A sum of squares for a Heisenberg magnet on a graph of nine sites and twelve bonds

Site i has spin sᵢ and spin vector Sᵢ (ħ = 1). Enclose the lowest eigenvalue E₀ of
  (a) H = S₁·S₂ + 3S₂·S₃ + 4S₂·S₄ + 4S₂·S₅ + 3S₃·S₄ + 3S₃·S₅ + 3S₃·S₆ + 4S₄·S₆ + S₄·S₇ + 4S₅·S₆ + S₅·S₈ + S₆·S₉, with all spins 1/2
  (b) H = S₁·S₂ + S₂·S₃ + S₂·S₄ + S₂·S₅ + S₃·S₄ + S₃·S₅ + S₃·S₆ + S₄·S₆ + S₄·S₇ + S₅·S₆ + S₅·S₈ + S₆·S₉, with all spins 1/2

Bounds are rounded outwards (lower ones down, upper ones up). Percentages come from the rounded numbers as printed.

(a) The aim is to write the energy as a constant plus squares A†A, whose means cannot be negative. Write [i j] for 4Sᵢ·Sⱼ. For spins ½, [i j]² = 3 − 2[i j] and [i j][j k] + [j k][i j] = 2[i k]. H is unchanged by the site permutations (1 7 9 8)(2 4 6 5) and (1 9)(2 6). Average the ground state over the group that these generate, and write ≃ between operators that then have equal means. Let K = 4H ≃ 4[1 2] + 12[2 3] + 16[2 4], and take
  A₁ = 2[1 2] + [1 3] + 2[1 4] − 2[3 4]
    A₁² = 39 − 8[1 2] + 4[2 3] + 8[2 4] − 8[1 2][3 4] − 10[1 3] − 4[3 4] − 12[1 4] ≃ 39 − 8[1 2] + 8[2 4] − 8[1 2][3 4] − 10[1 3] − 12[1 4]
  A₂ = 19 + 2[1 2] + 3[2 3] + 4[2 4] + 4[2 5] + [3 4] + [3 5] − [3 6]
    A₂² = 505 + 68[1 2] + 112[2 3] + 126[2 4] + 126[2 5] + 60[3 4] + 60[3 5] − 40[3 6] + 12[1 3] + 16[1 4] + 16[1 5] + 4[1 2][3 4] + 4[1 2][3 5] − 4[1 2][3 6] − 6[2 6] + 34[4 5] + 8[2 4][3 5] − 8[2 4][3 6] + 8[2 5][3 4] − 8[2 5][3 6] − 2[4 6] − 2[5 6] ≃ 505 + 68[1 2] + 192[2 3] + 248[2 4] + 12[1 3] + 32[1 4] + 8[1 2][3 4] − 4[1 2][3 6] + 28[2 6]
Let W = A₁² + A₂², and compare it with the energy term by term:
operator | coefficient in W | in 16K
[1 2] | −8 + 68 = 60 | 64
[2 3] | 192 | 192
[2 4] | 8 + 248 = 256 | 256
[1 2][3 4] | −8 + 8 = 0 | 0
[1 3] | −10 + 12 = 2 | 0
[1 4] | −12 + 32 = 20 | 0
[1 2][3 6] | −4 | 0
[2 6] | 28 | 0
1 | 39 + 505 = 544 | 0
So 16K ≃ W − 544 + 4[1 2] − 2[1 3] − 20[1 4] + 4[1 2][3 6] − 28[2 6]. As ⟨W⟩ ≥ 0 and each bracket is −3 or 1, 4E₀ ≥ (−544 − 12 − 2 − 20 − 12 − 28)/16 = −309/8 = −38.625.

For an upper bound, take the state with
  S₄ + S₅ (spin 1) and S₂ + S₃ + S₆ (spin 3/2) coupled to spin 1/2 up, with scalar product −5/2 and ⟨S₂ᶻ⟩ = ⟨S₃ᶻ⟩ = ⟨S₆ᶻ⟩ = 5/18, ⟨S₄ᶻ⟩ = ⟨S₅ᶻ⟩ = −1/6
  S₁ᶻ = S₉ᶻ = −1/2, S₇ᶻ = S₈ᶻ = 1/2
In a group of sites at its largest spin p, Sᵢ acts as sᵢ/p times the group's spin, and an inner bond gives sᵢsⱼ. The moments follow from a rule: if spins p and q are coupled to total spin S with Sᶻ = S, the first has the mean z component [S(S+1) + p(p+1) − q(q+1)]/(2S + 2). A bond between separate factors of the state gives ⟨Sᵢᶻ⟩⟨Sⱼᶻ⟩. This gives ⟨H⟩ = (−1/2)·(5/18) + 3·(1/4) + 4·(−5/12) + 4·(−5/12) + 3·(−5/12) + 3·(−5/12) + 3·(1/4) + 4·(−5/12) + (−1/6)·(1/2) + 4·(−5/12) + (−1/6)·(1/2) + (5/18)·(−1/2) = −73/9 ≤ −8.1111.

Hence −9.6563 ≤ E₀ ≤ −8.1111, a gap of 19% of the trial energy's depth below the spectrum's mean (at 0). Numerically (uncertified) E₀ ≈ −8.6420, so the lower bound has 66% of the slack.

(b) Average as before. Let K = 4H ≃ 4[1 2] + 4[2 3] + 4[2 4], and take
  A₁ = 3[1 3] + 7[1 4] + 2[2 4]
    A₁² = 186 − 18[1 3] + 42[3 4] + 12[1 3][2 4] − 98[1 4] + 28[1 2] − 8[2 4] ≃ 186 − 18[1 3] + 42[2 3] + 12[1 3][2 4] − 98[1 4] + 28[1 2] − 8[2 4]
  A₂ = 27 + 8[1 2] − [1 3] + 5[2 3] + 3[2 4] + 4[2 5]
    A₂² = 1074 + 294[1 2] + 24[1 3] + 204[2 3] + 144[2 4] + 184[2 5] + 48[1 4] + 64[1 5] − 6[1 3][2 4] − 8[1 3][2 5] + 30[3 4] + 40[3 5] + 24[4 5] ≃ 1074 + 294[1 2] + 24[1 3] + 274[2 3] + 328[2 4] + 112[1 4] − 14[1 3][2 4] + 24[2 6]
Let W = A₁² + A₂²:
operator | in W | in 80K
[1 2] | 28 + 294 = 322 | 320
[2 3] | 42 + 274 = 316 | 320
[2 4] | −8 + 328 = 320 | 320
[1 3] | −18 + 24 = 6 | 0
[1 3][2 4] | 12 − 14 = −2 | 0
[1 4] | −98 + 112 = 14 | 0
[2 6] | 24 | 0
1 | 186 + 1074 = 1260 | 0
So 80K ≃ W − 1260 − 2[1 2] + 4[2 3] − 6[1 3] + 2[1 3][2 4] − 14[1 4] − 24[2 6]. Thus 4E₀ ≥ (−1260 − 2 − 12 − 6 − 6 − 14 − 24)/80 = −16.55.

For an upper bound, take 2a + 2b − 2c + d, where a = (1,2)(3,4)(5,8)(6,9), b = (1,2)(3,5)(4,7)(6,9), c = (1,2)(4,7)(5,8)(6,9), d = (1,2)(3,4)(5,6)(8,9) are products of singlets (↑↓ − ↓↑)/√2, with the free spin up. Between two of them, Sᵢ·Sⱼ is −3/4 or 3/4 times the overlap if their bonds link i to j in an odd or even number of steps, and otherwise 0. So
  ⟨a|H|a⟩ = (3/4)(−1 − 1 − 1 − 1) = −3
  ⟨a|b⟩ = 1/4, ⟨a|H|b⟩ = (3/16)(−1 − 1 − 1 − 1 − 1 − 1) = −9/8
  ⟨a|c⟩ = −1/2, ⟨a|H|c⟩ = (−3/8)(−1 − 1 − 1 − 1 − 1) = 15/8
  ⟨a|d⟩ = 1/2, ⟨a|H|d⟩ = (3/8)(−1 − 1 − 1 − 1 − 1) = −15/8
  ⟨b|H|b⟩ = (3/4)(−1 − 1 − 1 − 1) = −3
  ⟨b|c⟩ = −1/2, ⟨b|H|c⟩ = (−3/8)(−1 − 1 − 1 − 1 − 1) = 15/8
  ⟨b|d⟩ = 1/8, ⟨b|H|d⟩ = (3/32)(−1 − 1 − 1 + 1 − 1 − 1 − 1 − 1 − 1) = −21/32
  ⟨c|H|c⟩ = (3/4)(−1 − 1 − 1 − 1) = −3
  ⟨c|d⟩ = −1/4, ⟨c|H|d⟩ = (−3/16)(−1 − 1 − 1 − 1 − 1 − 1) = 9/8
  ⟨d|H|d⟩ = (3/4)(−1 − 1 − 1) = −9/4
and ⟨H⟩ = [4·(−3) + 8·(−9/8) − 8·(15/8) + 4·(−15/8) + 4·(−3) − 8·(15/8) + 4·(−21/32) + 4·(−3) − 4·(9/8) − 9/4]/[4 + 8·(1/4) − 8·(−1/2) + 4·(1/2) + 4 − 8·(−1/2) + 4·(1/8) + 4 − 4·(−1/4) + 1] = −735/212 ≤ −3.4669.

Hence −4.1375 ≤ E₀ ≤ −3.4669, a gap of 19% of the trial energy's depth below the spectrum's mean (at 0). Numerically E₀ ≈ −3.7702, so the lower bound has 55% of the slack.